The saturation field of the Hubbard model on the sawtooth chain

Spin-½ electrons move on an infinite one-dimensional lattice with sites A and B in each cell. Each cell's bonds, with the far end's cell offset in brackets, are of two types:
  α (base): A–A(1), with t = 1
  β (teeth): A–B, B–A(1), with t = 1.5
Coordination numbers are 4 for A, and 2 for B.

  H = −Σ_bonds t T_ij + Σ_sites U d_i,

with T_ij = Σ_σ (c†_iσ c_jσ + h.c.), n_i = n_i↑ + n_i↓ and d_i = n_i↑ n_i↓. Here U = 12. There is n = 1 electron per site. A field adds −ω times the total Sᶻ. What is the least ω = ω_c at which the state with all spins up is a ground state?

Bounds are rounded outwards (lower ones down, upper ones up), and Lanczos's values of Δ up. Percentages come from the printed bounds.

A lower bound on ω_c. The polarized state cannot hop, and is an eigenstate of H with energy 0 per site. If one flipped spin changes H by Δ, a dilute gas of them wins for ω < −Δ. Apply S⁻_A − S⁻_B, summed over the cells R with phase exp(ikR) at k = 0. Lanczos's recursion from this state has the diagonal elements 0, 12, 12, 12, 12 and squared couplings 18, 11, 101/11, 13999/1111. Two vectors give Δ = 6 − √(36 + 18) ≤ −1.3484, and further ones −1.4276, −1.4320 and −1.4324.
A larger basis has every configuration, up to translation, that H reaches in a few steps from a flip within one site. With 96 of them, the lowest Δ is about −1.432 at k = 0, −1.431 at π/6, −1.425 at π/3, −1.415 at π/2, −1.402 at 2π/3, −1.387 at 5π/6 and −1.380 at π. At k = 0 the proved bounds are:
steps | configurations | ω_c is at least
1 | 8 | 1.3871
2 | 16 | 1.4321
3 | 24 | 1.4324
Going on to 96 configurations adds nothing at this precision.
The flip can also fall apart. A hole at k = 0 changes H by at most −2.1622, and a distant down electron at k = 0 by at most 7.8378, which together prove nothing.

An upper bound. Spread the terms of one cell of H − ωSᶻ − μ Σ n_i over equivalent places in a cluster operator h, or in several (I, II, …). The whole is then a positive sum of symmetric copies of these, so if all spins up is lowest in each, it is an exact ground state. The table has the least ω for which this was proved, with each type of term's total shared equally and with the shares optimized. In equal sharing, each of several clusters counts once for every symmetric copy that it has per cell. Sites are named by position, so B1 is site B of cell 1.
row | sites | bonds | equal weights | optimized | excess over 1.4324 | seconds
(a) | A0 B0; A0 A1 | 1β; 1α | 4.393 | 4.199 | 193% | 0.1
(b) | A0 B0 A1 | 1α 2β | 2.044 | 2.044 | 43% | 0.1
(c) | A0 B0 A1 B1 | 1α 3β | 2.441 | 1.985 | 39% | 0.2
(d) | A0 B0 A1 B1 A2 | 2α 4β | 2.322 | 1.536 | 7.2% | 0.4
(e) | A0 B0 A1 B1 A2 B2 | 2α 5β | 2.209 | 1.521 | 6.2% | 1
(f) | A0 B0 A1 B1 A2 B2 A3 | 3α 6β | 2.074 | 1.451 | 1.3% | 4

Row (a), with sites numbered from 1 as listed, has bonds β 12 in I and α 12 in II. At ω = 4.2 and μ = 6.369, take
  h on I = −3 T_12 + 4.152 d_1 + 12 d_2 − 2.445 n_1 − 6.369 n_2 − 2.52 Sᶻ_1 − 4.2 Sᶻ_2.
  h on II = −T_12 + 7.848(d_1 + d_2)/2 − 3.924(n_1 + n_2)/2 − 1.68(Sᶻ_1 + Sᶻ_2)/2.
All spins up has −12.174 and −4.764. With Sᶻ lower by ½, 1, 3/2, … the lowest levels exceed that by about 1.52, 0.002, 5.34, 6.72 on I; 1.38, 0.0003, 2.22, 1.68 on II. So ω_c ≤ 4.2. The table's 4.199 has a separate certificate, not shown, with less rounded coefficients.

Row (b) has bonds α 13, β 12 23. At ω = 2.05 and μ = 2.942, take
  h = −T_13 − 3(T_12 + T_23)/2 + 12(d_1 + d_3)/2 + 12 d_2 − 2.942(n_1 + n_3)/2 − 2.942 n_2 − 2.05(Sᶻ_1 + Sᶻ_3)/2 − 2.05 Sᶻ_2.
All spins up has −7.934. The levels exceed that by about 0.98, 0.003, 0.006, 0.86, 3.92, 4.10. So ω_c ≤ 2.05. The table's 2.044 has a separate certificate.

Row (c) has bonds α 13, β 12 23 34. At ω = 1.99 and μ = 3.578, take
  h = −T_13 − 1.313 T_12 − 1.42 T_23 − 0.267 T_34 + 4.364 d_1 + 7.636 d_3 + 12.51 d_2 − 0.51 d_4 − 1.047 n_1 − 2.531 n_3 − 3.789 n_2 + 0.211 n_4 − 0.961 Sᶻ_1 − 1.029 Sᶻ_3 − 1.362 Sᶻ_2 − 0.628 Sᶻ_4.
All spins up has −9.146. The levels exceed that by about 0.0008, 0.003, 0.004, 0.22, 0.83, 1.53, 3.35, 3.98. So ω_c ≤ 1.99. The table's 1.985 has a separate certificate.

Row (d) has bonds α 13 35, β 12 23 34 45. At ω = 1.54 and μ = 4.83, take
  h = −(T_13 + T_35)/2 − 1.123(T_12 + T_45)/2 − 1.877(T_23 + T_34)/2 + 1.414(d_1 + d_5)/2 + 10.586 d_3 + 12(d_2 + d_4)/2 − 0.158(n_1 + n_5)/2 − 4.672 n_3 − 4.83(n_2 + n_4)/2 − 0.674(Sᶻ_1 + Sᶻ_5)/2 − 0.866 Sᶻ_3 − 1.54(Sᶻ_2 + Sᶻ_4)/2.
All spins up has −11.2. The levels exceed that by about 0.09, 0.001, 0.002, 0.02, 0.12, 0.48, 1.16, 1.44, 2.81, 3.08. So ω_c ≤ 1.54. The table's 1.536 has a separate certificate.

Row (f) is best, and equal weights reach only 2.044. Result: 1.4324 ≤ ω_c ≤ 1.451. So no larger complex can lie more than 0.0186 per flip below the best of the trial states. The upper bound comes from row (f), by a separate certificate that is not shown.